A moment bootstrap for the t–J–V model on a two-dimensional net with 12-rings and five sites per cell at n = 1/2

Spin-½ electrons move on an infinite two-dimensional lattice with sites A, B, C, D and E in each cell, and the operators c are projected so that no site is doubly occupied. Each cell's bonds, with the far end's cell offset in brackets, are of four types:
  α: A–C, B–D
  β: A–D
  γ: C–E, B–E(0,1)
  δ: E–E(1,1)
Coordination numbers are 2 for A, B, C and D, and 4 for E.

  H = Σ_bonds [−t T_ij + V n_i n_j + J(S_i·S_j − (1/4) n_i n_j)],

with T_ij = Σ_σ (c†_iσ c_jσ + h.c.), n_i = n_i↑ + n_i↓ and S_i the spin at i. Here t = 1, V = 0.5 and J = 0.4. There are n = 1/2 electrons per site, or 5/2 per cell, and e is the ground-state energy per site. Which families of operators raise the lower bound on e most?

Bounds on e are rounded outwards (lower ones down, upper ones up), and a tiny safety margin can shift even round values. Gaps and percentages come from the rounded bounds.

For any operators O_a, the matrix ⟨O_a† O_b⟩ is positive semidefinite. The expectation values (moments) of a ground state averaged over the symmetries of H obey this. So the least energy of all symmetric moments that do, and that have the given density, is a lower bound, which a sum of squares certifies. Sites are named by position, so B10 is site B of cell (1,0). The equations of motion
  [c↑(A00), H] = −[c↑(C00) + c↑(D00)] + 0.4 [n(C00) + n(D00)] c↑(A00) + 0.2([S(C00) + S(D00)]·σ c(A00))↑ + 0.5 n(A00) [c↑(C00) + c↑(D00)] − (S(A00)·σ [c(C00) + c(D00)])↑,
  [c↑(B00), H] = −[c↑(D00) + c↑(E01)] + 0.4 [n(D00) + n(E01)] c↑(B00) + 0.2([S(D00) + S(E01)]·σ c(B00))↑ + 0.5 n(B00) [c↑(D00) + c↑(E01)] − (S(B00)·σ [c(D00) + c(E01)])↑,
  [c↑(E11), H] = −[c↑(E00) + c↑(B10) + c↑(C11) + c↑(E22)] + 0.4 [n(E00) + n(B10) + n(C11) + n(E22)] c↑(E11) + 0.2([S(E00) + S(B10) + S(C11) + S(E22)]·σ c(E11))↑ + 0.5 n(E11) [c↑(E00) + c↑(B10) + c↑(C11) + c↑(E22)] − (S(E11)·σ [c(E00) + c(B10) + c(C11) + c(E22)])↑
suggest which O to try, with σ the Pauli matrices.

Positive density matrices on single bonds, kept throughout, give e ≥ −1.2001. At that optimum the amplitudes g = ⟨c†_i↑ c_j↑⟩ around site E have Σg² = 4 × 0.250² ≈ 0.250, above Pauli's limit ⟨n↑⟩(1 − ⟨n↑⟩) = 0.250 × 0.750 ≈ 0.188. Operators are taken from windows: those of radius 0 to 4, counted in bonds, around the sites A00 D00 hold 2, 4, 6, 12 and 26 sites. Taking as O every c_i and c†_i in the largest window gives −0.9009. That optimum has Σg² = 2 × 0.179² + 2 × 0.137² ≈ 0.102. The site is empty, spin up or spin down with probabilities 0.467, 0.2665 and 0.2665, and Cauchy–Schwarz limits Σg² to 0.467 × 0.2665 ≈ 0.124. With windows of radius 0, 1, 2, 3 and 4 this bound is −1.2001, −1.1340, −1.0914, −0.9307 and −0.9009.

Upper bounds come from trial states. Uncorrelated sites, filled at random, have energy 0.12. A Fermi sea with one fixed spin direction on each site (a net spin of 0.25 per site) gives e ≤ −0.5811. Separate strips holding 23/24 of the bonds, in matrix-product states of bond dimension 120, give e ≤ −0.5975. A gap is the distance from a lower bound to −0.5975, relative to the energy 0.12 + 0.5975 = 0.7175 gained over the uncorrelated sites.

Each round now tries every remaining family and keeps the best. One-site operators fill the window of radius 4, and the others that of radius 3, which has 11 bonds. Here a pair i, j is a bond; a triple i, j, k is any three connected sites; l is two bonds from i; ñ_i = n_i − 2/3. Adjoints and all spin components are included. The 5-site ρ is the density matrix of the sites A00 B00 D00 E01 E12. A ground state also has ⟨[H, O]⟩ = 0, which is tried for number-conserving O of low degree whose equation needs no new moments. Trials above a size limit were skipped. Each entry is the rise of the rounded lower bound, in percent of the distance 0.3034 from −0.9009 to the upper bound, and 0 stands for anything under 0.05.
family | new moments at first | round 1 | round 2 | round 3 | round 4 | round 5 | round 6
{n_i, S_i, c†_i c_j} | 312 | 56.0 | kept | kept | kept | kept | kept
c_i c_j | 42 | 5.4 | 3.6 | 0 | 0 | 0 | 0
ñ_i c_j | 191 | 36.0 | 0.4 | 1.8 | 1.2 | kept | kept
S_i c_j | 254 | 52.1 | 9.8 | kept | kept | kept | kept
S_i S_j | 58 | 0 | 3.7 | 0.8 | 0.1 | 0.1 | 0.1
ñ_i ñ_j c_k | 588 | 9.9 | 0 | 2.3 | not tried | not tried | not tried
c_i c_j c_k | 232 | 0 | 0 | 0.2 | 0 | 0 | 0
ñ_i c_l | 295 | 0.8 | 0 | 0.8 | 0.7 | not tried | not tried
S_i c_l | 411 | 4.8 | 1.1 | 2.3 | not tried | not tried | not tried
5-site ρ | 583 | 46.1 | 7.5 | 4.5 | kept | kept | kept
⟨[H, O]⟩ = 0 | 0 | no equations | 0 | 0 | 0.5 | 0.6 | kept
Once {n_i, S_i, c†_i c_j} is in, the gain from S_i S_j grows from 0% to 3.7%. Once S_i c_j is in, the gain from ñ_i ñ_j c_k grows from 0% to 2.3%. Most of what S_i c_j offered in round 1 is also supplied by {n_i, S_i, c†_i c_j}. Most of what 5-site ρ offered in round 1 is also supplied by {n_i, S_i, c†_i c_j}.

In the ladder each row adds to those above it. The last columns are some uncertified means at one optimum. Sums and limits use their unrounded values.
added | moments | largest matrix | seconds for this solve alone | lower bound | gap | T_ij on α | T_ij on β | T_ij on γ | n_i n_j on γ | T_ij on δ | Σg² | its Cauchy–Schwarz limit
bonds only | 15 | 2 | <0.1 | −1.2001 | 84% | 1.000 | 1.000 | 1.000 | 0.000 | 1.000 | 0.250 | 0.125
c_i | 71 | 26 | <0.1 | −0.9009 | 42% | 0.819 | 0.896 | 0.717 | 0.000 | 0.548 | 0.102 | 0.124
{n_i, S_i, c†_i c_j} | 383 | 49 | 0.2 | −0.7309 | 19% | 0.713 | 0.611 | 0.579 | 0.165 | 0.549 | 0.080 | 0.125
S_i c_j | 614 | 49 | 0.4 | −0.7012 | 14% | 0.739 | 0.595 | 0.549 | 0.148 | 0.467 | 0.065 | 0.125
5-site ρ | 1104 | 49 | 2 | −0.6875 | 13% | 0.742 | 0.566 | 0.539 | 0.156 | 0.483 | 0.065 | 0.125
ñ_i c_j | 1334 | 70 | 2 | −0.6838 | 12% | 0.747 | 0.566 | 0.539 | 0.165 | 0.474 | 0.065 | 0.125
⟨[H, O]⟩ = 0 | 1334 | 70 | 2 | −0.6820 | 12% | 0.753 | 0.567 | 0.521 | 0.171 | 0.489 | 0.064 | 0.125
S_i S_j | 1464 | 70 | 3 | −0.6816 | 12% | 0.754 | 0.566 | 0.519 | 0.171 | 0.491 | 0.064 | 0.125

From the bound −0.6816 after round 6, leaving out c_i costs 0.0217; S_i c_j costs 0.0177; 5-site ρ costs 0.0119; {n_i, S_i, c†_i c_j} costs 0.0078; ñ_i c_j costs 0.0041; ⟨[H, O]⟩ = 0 costs 0.0019; S_i S_j costs 0.0004.

The gap 0.0841 of the best bound splits among the terms of H by the difference of their uncertified means:
term | coefficient per site | mean in the bound | in the best trial state | part of the gap
T_ij on α bonds | −0.4 | 0.754 | 0.738 | 0.006
S_i·S_j on α bonds | 0.16 | −0.050 | −0.014 | 0.006
n_i n_j on α bonds | 0.16 | 0.108 | 0.117 | 0.001
T_ij on β bonds | −0.2 | 0.566 | 0.507 | 0.012
S_i·S_j on β bonds | 0.08 | −0.100 | −0.006 | 0.008
T_ij on γ bonds | −0.4 | 0.519 | 0.476 | 0.017
S_i·S_j on γ bonds | 0.16 | −0.076 | −0.037 | 0.006
T_ij on δ bonds | −0.2 | 0.491 | 0.368 | 0.025
Four smaller terms, not listed, make up 0.003.

Result: −0.6816 ≤ e ≤ −0.5975, a gap of 12%. The best mean-field energy found, −0.5811, is too high by 0.0164 to 0.1005.